Ground state of 22 particles with the inverse-cube repulsion 1/r³ in a hard-walled disc

22 identical classical particles are confined to the disc ρ ≤ 1 in 2 dimensions. Each of the 231 pairs adds v = 1/r³, with r the straight-line distance. Enclose the lowest energy E₀ over all configurations.

Bounds, including the cost of any other n, are rounded outwards (lower ones down, upper ones up). Gaps come from the printed bounds, and shares of the gap are rounded so that they add up.

The tangent in r² at r = 1.45 gives v ≥ 0.82004 − 0.23402r² (rounded outwards). All points lie in a ball of squared radius 1, so Σ_pairs r² ≤ 484, and E₀ ≥ 76. A regular 22-gon at ρ = 1 has the distances 0.285, 0.563, 0.831, 1.081, 1.31, 1.511, 1.683, 1.819, 1.919, 1.98, 2. Unrounded, they give v = 43.37, 5.590, 1.744, 0.7910, 0.4451, 0.2896, 0.2100, 0.1661, 0.1415, 0.1289, 0.1250, so E₀ ≤ 1165.

The best of 600 numerical descents (3 mirror lines), with its particles grouped by ρ, and with distances and energies from the unrounded positions:
particles | ρ | azimuths φ (°) | nearest r | Σv within
1 | 0 | – | 0.519 | 0
6 | 0.519 | 48 108 168 228 288 348 | 0.48 to 0.5 | 53.7144
15 | 1 | 0 24 48 72 96 120 144 168 192 216 240 264 288 312 336 | 0.414 | 257.3169
Pairs between rows add 42.8028 (1 with 2), 15.0000 (1 with 3), 180.3061 (2 with 3). The total, verified and rounded up, gives E₀ ≤ 549.15.

Let K(x, x′) = Σ_m K_m(ρ, ρ′) cos m(φ − φ′). If each K_m is a positive semidefinite form in a few functions of ρ, then Σ_ij K, with i = j included, is a sum of squares. Subtracting it and sharing the one-body terms among the pairs gives E₀ ≥ 231 min [v − 2K(x, x′) + W(x) + W(x′)] with W = −K(x, x)/21. With functions adapted to the trial configuration above, a semidefinite program picks K at sampled positions, and the minimum is then bounded rigorously on small cells that cover all positions. Its dual, the relaxed optimum, is a pair distribution that no configuration need have. The table gives its (uncertified) particle count and mean ρ in zones cut midway between the rows above. Gaps are relative to 22a|v′(a)| = 937, with a = 0.413 the median nearest distance.
functions for m = 0, 1, … | relaxed optimum | lower bound | gap | seconds
3 2 1 1 1 | 1.35 at 0.24, 1.31 at 0.51, 19.34 at 1 | 286 | 28% | 4.2
4 3 2 2 2 1 1 | 0.07 at 0.14, 3.94 at 0.39, 17.99 at 1 | 422 | 14% | 4.8
6 4 4 3 3 2 2 2 1 1 1 | 1 at ≈0, 6 at 0.52, 15 at 1 | 535.1 | 1.5% | 6.5
8 6 6 5 5 4 4 3 3 3 2 2 1 1 1 1 | 1 at ≈0, 6.48 at 0.53, 14.52 at 1 | 546.54 | 0.28% | 11
10 8 8 7 7 6 6 6 5 5 4 4 4 3 3 2 2 2 2 1 1 1 1 | 1 at ≈0, 6.45 at 0.53, 14.55 at 1 | 547.11 | 0.22% | 22

A harmonic costs nothing on a thin ring where its own sum vanishes. On the trial's largest row, the unrounded angles give Σ_ij cos m(φ − φ′) = 0, 0, 8×10⁻⁵, 0, 0, 0.01, 0, 0, 0.02, 0, 0, 0.001, 0, 0 for m = 1 to 14. Of the best kernel's gap of 2.04 (with shares from unrounded values), 37% is the trial's Σ_ij K, led by m = 0 (31%) and m = 6 (4%). Passing from sampled positions to whole cells loses 24%, and the rest is pairs above the minimum.

The number n of particles with ρ < 0.75 is 7 in the trial and 7.45 in the best kernel's relaxed optimum. Once n is fixed, pairs with two, one or no particles there can have separate minima. For n = 7 a new kernel gives 21 × 1.15867 + 105 × 2.40881 + 105 × 2.58433 ≥ 548.61. One more kernel is made for n = 0 to 6 together and one for n = 8 to 22 together (45 s in all), and each n takes the best bound from any kernel, the earlier ones included:
n | E, at least
0 to 4 | 610.74
5 | 590.87
6 | 567.47
7 | 548.61
8 | 549.25
9 | 558.51
10 to 22 | 568.25
Every ground state thus has n = 7, and any other n costs at least 0.1 more. In all, 548.61 ≤ E₀ ≤ 549.15, a gap of 0.058% against the tangent's 50%.